Rotational levels of ²³Na³¹P up to J = 80

For the ³Σ⁻ state of ²³Na³¹P, with electron spin ignored, let ρ = r/(2.659 Å) > 0 be the scaled bond length and z = 1 − 1/ρ. At rotational quantum number J, in cm⁻¹,

H_J = 0.1807(−d²/dρ² + J(J + 1)/ρ²) + V, V = 106300z² − 100000z³ − 92000z⁴ − 180000z⁵ + 2700000z⁶.

The constant B = 0.1807 belongs to the reduced mass 13.196 u. V was fitted to CCSD(T)/def2-TZVPP energies from 2.32 to 3.21 Å (rms error 1 cm⁻¹ about its unrounded minimum) and made to keep a single well outside that range; the rounded numbers define H_J.

Bound the lowest eigenvalue E(J) for J ≤ 80, and the rotational constant B₀ = 0.1807⟨1/ρ²⟩ of the J = 0 state. All claims are about this model, not about experiment.

Bounds, including the coefficients of linear ones, the range of B₀'s percentage change and any figure marked "at least", are rounded outwards (lower ones down, upper ones up). Gaps and percentages come from the printed numbers.

By Sturm's theorem V ≥ 83240z² for all z < 1. The right side is Kratzer's potential, 83240/ρ² − 166480/ρ + 83240. Its 1/ρ² term joins the centrifugal one, leaving a Coulomb problem at any J. With g = 83240/0.1807 = 460653.016 and n = ½ + √(g + (J + ½)²),

E(J) ≥ 83240·(1 − g/n²).

At J = 0, n = 679.214422 and E ≥ 122.5; at J = 80, n = 683.971482 and E ≥ 1274.7. The curve 83000z², also under V and with its own g = 459324.848, gives a lower bound β on the next level when n is raised by 1.

Trial functions ρ^p exp(−bρ) have rational moments. For J = 0 take p = 765.7 and b = 764, so that (1531.4 − k)⟨zᵏ⁺¹⟩ = (3.4 − 2k)⟨zᵏ⟩ + k⟨zᵏ⁻¹⟩ and ⟨z⟩ = 0.00222, ⟨z²⟩ = 0.000655455, ⟨z³⟩ = 2.646×10⁻⁶, ⟨z⁴⟩ = 1.282×10⁻⁶, ⟨z⁵⟩ = 3.07×10⁻⁹ and ⟨z⁶⟩ = 4.19×10⁻⁹. The kinetic energy is 0.1807·764²/1530.4 = 68.9192 and ⟨V⟩ = 69.6749 − 0.2646 − 0.1179 − 0.0006 + 0.0113. The sum ε, rounded up below, is an upper bound, and with the variance σ² Temple's lower bound is ε − σ²/(β − ε).

J | Kratzer's bound | p | b | ε | σ² | β | Temple's bound
0 | 122.5 | 765.7 | 764 | 138.223 | 17.1 | 366.2 | 138.147
20 | 198.2 | 765.26 | 763 | 213.773 | 17.1 | 441.5 | 213.697
40 | 417.1 | 763.85 | 760 | 432.614 | 17.2 | 659.5 | 432.537
60 | 777.2 | 761.5 | 755 | 792.944 | 17.3 | 1018 | 792.866
80 | 1274.7 | 758.1 | 748 | 1291.782 | 17.5 | 1513.2 | 1291.702

At J = 80 the gap between the bounds, relative to the rotational energy 1154, is 1.5% with Kratzer's curve (200 ms) and 0.0069% with Temple's (60 ms, given β). Mixing in the powers ρ^(p−2) to ρ^(p+2) gives [1291.759850, 1291.759878], or 2.4×10⁻⁶% (4 ms, given β, p and b), and with ρ^(p−4) to ρ^(p+4) the gap is 8.7×10⁻⁸% (6 ms). Those nine functions give 138.201584 ≤ E(0) ≤ 138.201585, 213.752073 ≤ E(20) ≤ 213.752074, 432.592730 ≤ E(40) ≤ 432.592731, 792.922425 ≤ E(60) ≤ 792.922426 and 1291.759873 ≤ E(80) ≤ 1291.759874.

H_J is linear in λ = J(J + 1), so E is a minimum of linear functions and concave in λ. It lies above the chord from λ = 0 to 6480, and below the line given by the J = 0 trial function, whose ⟨1/ρ²⟩ is 1528²/(1531.4·1530.4). For all 81 values of J at once,

138.201 + 0.178018λ ≤ E(J) ≤ 138.223 + 0.180017λ.

At J = 40 (λ = 1640) this reads 430.15052 ≤ E ≤ 433.45088. The chord loses 2.4 there, against 15 for Kratzer's curve.

B₀ is the slope at λ = 0, so it lies between the slopes of the chords on either side. The operator is just as well defined for the unphysical λ = ±¼. Thirteen functions give E ≥ 138.156581693 at λ = −¼, E ≤ 138.201584548 at 0 and E ≥ 138.246587363 at ¼, so 0.18001126 ≤ B₀ ≤ 0.18001142. Zero-point motion thus changes the rotational constant of ²³Na³¹P by −0.3812% to −0.3810%. Dunham's first-order estimate, with ω = 2√(0.1807·106300) and a₁ = −100000/106300 − 2, is B + 3B²(1 + a₁)/ω = 0.18001415, too high by at least 2.7×10⁻⁶.

Concavity also makes the rigid rotor E(0) + B₀λ an upper bound. Its certified excess, beside the usual centrifugal estimate (0.1807²/106300)λ², is:

J | excess | estimate
20 | [0.054239, 0.054309] | 0.0541853
40 | [0.82731, 0.82759] | 0.82617
60 | [4.12036, 4.12096] | 4.11477
80 | [12.9146, 12.9158] | 12.8983

At J = 80 the estimate is too low by at least 0.016.

Gaps and ratios use the printed bounds unless stated. Intermediate decimals and uncertified values are each rounded from full precision.